Bounds on Li₂H⁵⁺ (line, R = 2 bohr) carried over from other molecules

Two electrons move in the continuum around fixed nuclei: Li(1), Li(2) and H lie on a line in that order, with spacing R, where R = 2. In atomic units Ĥ = h₁ + h₂ + 1/r₁₂, with h = −∇²/2 − 3/r_Li(1) − 3/r_Li(2) − 1/r_H. Energies omit the nuclear repulsion, 3/2 + 9/2 + 3/4 = 6.75. The point group is C∞v, of whose rotations about the z axis only multiples of 45° are used to sort the states. How well do certified results for other charges and sizes bound the energy E of its lowest singlet and triplet, with no new integral?

Bounds are rounded outwards (lower ones down, upper ones up), with L/κ and its weighted sum rounded down. Percentages come from the printed numbers.

Let another molecule have the certified lower bound L, and fit on some of these centres when enlarged κ times. Scaling gives κT − ΣZ/r + 1/r₁₂ ≥ L/κ with its charges Z, where T is the kinetic energy. From a library of solved molecules of comparable charge and size, a linear program picks some, with weights w that use no more repulsion than Ĥ has (Σw ≤ 1), and leave a share t = 1 − Σwκ ≥ 0 of T. If charges totalling z are still missing, they and tT are bounded like a hydrogenic atom, which costs z²/t for singlets and 5z²/(8t) for triplets. Then E is at least Σ wL/κ less that cost. Each row names a molecule, its charges and the centres that it is put on, and κ is the first two centres' distance here over that in the molecule (rounded up if irrational).

singlets of diatomics | L | κ | Z at Li(1) | Z at Li(2) | Z at H | L/κ | w
Li₂⁴⁺ (3, 3) on Li(1), Li(2) | −11.539 | 2/2 = 1 | 3 | 3 | 0 | −11.539 | 0.125
Li₂⁴⁺ (3, 3) on Li(1), Li(2) | −10.670 | 2/3 = 2/3 | 3 | 3 | 0 | −16.005 | 19/48
Li₂⁴⁺ (3, 3) on Li(2), H | −10.670 | 2/3 = 2/3 | 0 | 3 | 3 | −16.005 | 1/6
Be₂⁶⁺ (4, 4) on Li(1), H | −18.805 | 4/2.5 = 1.6 | 4 | 0 | 4 | −11.754 | 0.125
B₂⁸⁺ (5, 5) on Li(1), Li(2) | −32.327 | 2/1.25 = 1.6 | 5 | 5 | 0 | −20.205 | 0.1875
weighted sum |  | 1 | 3 | 3 | 1 | −15.7029 | 1

No charge is missing, so E ≥ −15.7029.

singlets of up to three centres | L | κ | Z at Li(1) | Z at Li(2) | Z at H | L/κ | w
Be₂H⁷⁺ (4, 4, 1) on Li(1), Li(2), H | −21.753 | 2/1.5 = 4/3 | 4 | 4 | 1 | −16.315 | 13/28
Be₂Li⁹⁺ (4, 4, 3) on Li(1), Li(2), H | −25.605 | 2/1.25 = 1.6 | 4 | 4 | 3 | −16.004 | 5/28
Li₂⁴⁺ (3, 3) on Li(1), Li(2) | −10.670 | 2/3 = 2/3 | 3 | 3 | 0 | −16.005 | 1/7
weighted sum |  | 1 | 3 | 3 | 1 | −12.7192 | 11/14

No charge is missing, so E ≥ −12.7192. From above, the library's best singlet trial function for this shape, that of Be₂H⁷⁺ (4, 4, 1) on Li(1), Li(2), H, with κ = 4/3, has T ≤ 15.447, 1/r₁₂ ≤ 0.750 and Σ1/r ≥ 4.560 at Li(1), 4.676 at Li(2) and 0.999 at H, so E ≤ 15.447/(4/3)² + (0.750 − 3·4.560 − 3·4.676 − 0.999)/(4/3) ≤ −12.278.

triplets of diatomics | L | κ | Z at Li(1) | Z at Li(2) | Z at H | L/κ | w
BeLi⁵⁺ (4, 3) on Li(1), Li(2) | −15.518 | 2/2 = 1 | 4 | 3 | 0 | −15.518 | 0.75
BeLi⁵⁺ (4, 3) on H, Li(2) | −15.518 | 2/2 = 1 | 0 | 3 | 4 | −15.518 | 0.25
weighted sum |  | 1 | 3 | 3 | 1 | −15.5180 | 1

No charge is missing, so E ≥ −15.5180.

triplets of up to three centres | L | κ | Z at Li(1) | Z at Li(2) | Z at H | L/κ | w
LiHe₂⁵⁺ (2, 3, 2) on Li(1), Li(2), H | −10.056 | 2/2 = 1 | 2 | 3 | 2 | −10.056 | 0.125
LiHe₂⁵⁺ (3, 2, 2) on Li(1), Li(2), H | −10.024 | 2/2 = 1 | 3 | 2 | 2 | −10.024 | 0.125
Be₂H⁷⁺ (4, 4, 1) on Li(1), Li(2), H | −21.682 | 2/1.5 = 4/3 | 4 | 4 | 1 | −16.262 | 0.5
Li₂⁴⁺ (3, 3) on Li(1), Li(2) | −10.670 | 2/3 = 2/3 | 3 | 3 | 0 | −16.005 | 0.125
weighted sum |  | 1 | 3 | 3 | 1 | −12.6417 | 0.875

No charge is missing, so E ≥ −12.6417. From above, the library's best triplet trial function for this shape, that of Be₂H⁷⁺ (4, 4, 1) on Li(1), Li(2), H, with κ = 4/3, has T ≤ 16.041, 1/r₁₂ ≤ 0.684 and Σ1/r ≥ 4.668 at Li(1), 4.682 at Li(2) and 0.997 at H, so E ≤ 16.041/(4/3)² + (0.684 − 3·4.668 − 3·4.682 − 0.997)/(4/3) ≤ −12.249.

Solving this system directly shows the losses. In brackets is each bound's distance from the direct upper bound, relative to the ionization energy (the ion's ground energy, from a separate trial function, less this level's upper bound: −6.536 + 12.285 = 5.749 for ¹Σ⁺, −6.536 + 12.255 = 5.719 for ³Σ⁺):

spin | direct enclosure | direct, without electron repulsion | carried lower bounds | carried upper bound
singlet | [−12.2855889, −12.2855351] | −13.076 (14%) | −15.7029 (59%), −12.7192 (7.5%) | −12.278 (0.13%)
triplet | [−12.25518697, −12.25517952] | −12.774 (9.1%) | −15.5180 (57%), −12.6417 (6.8%) | −12.249 (0.11%)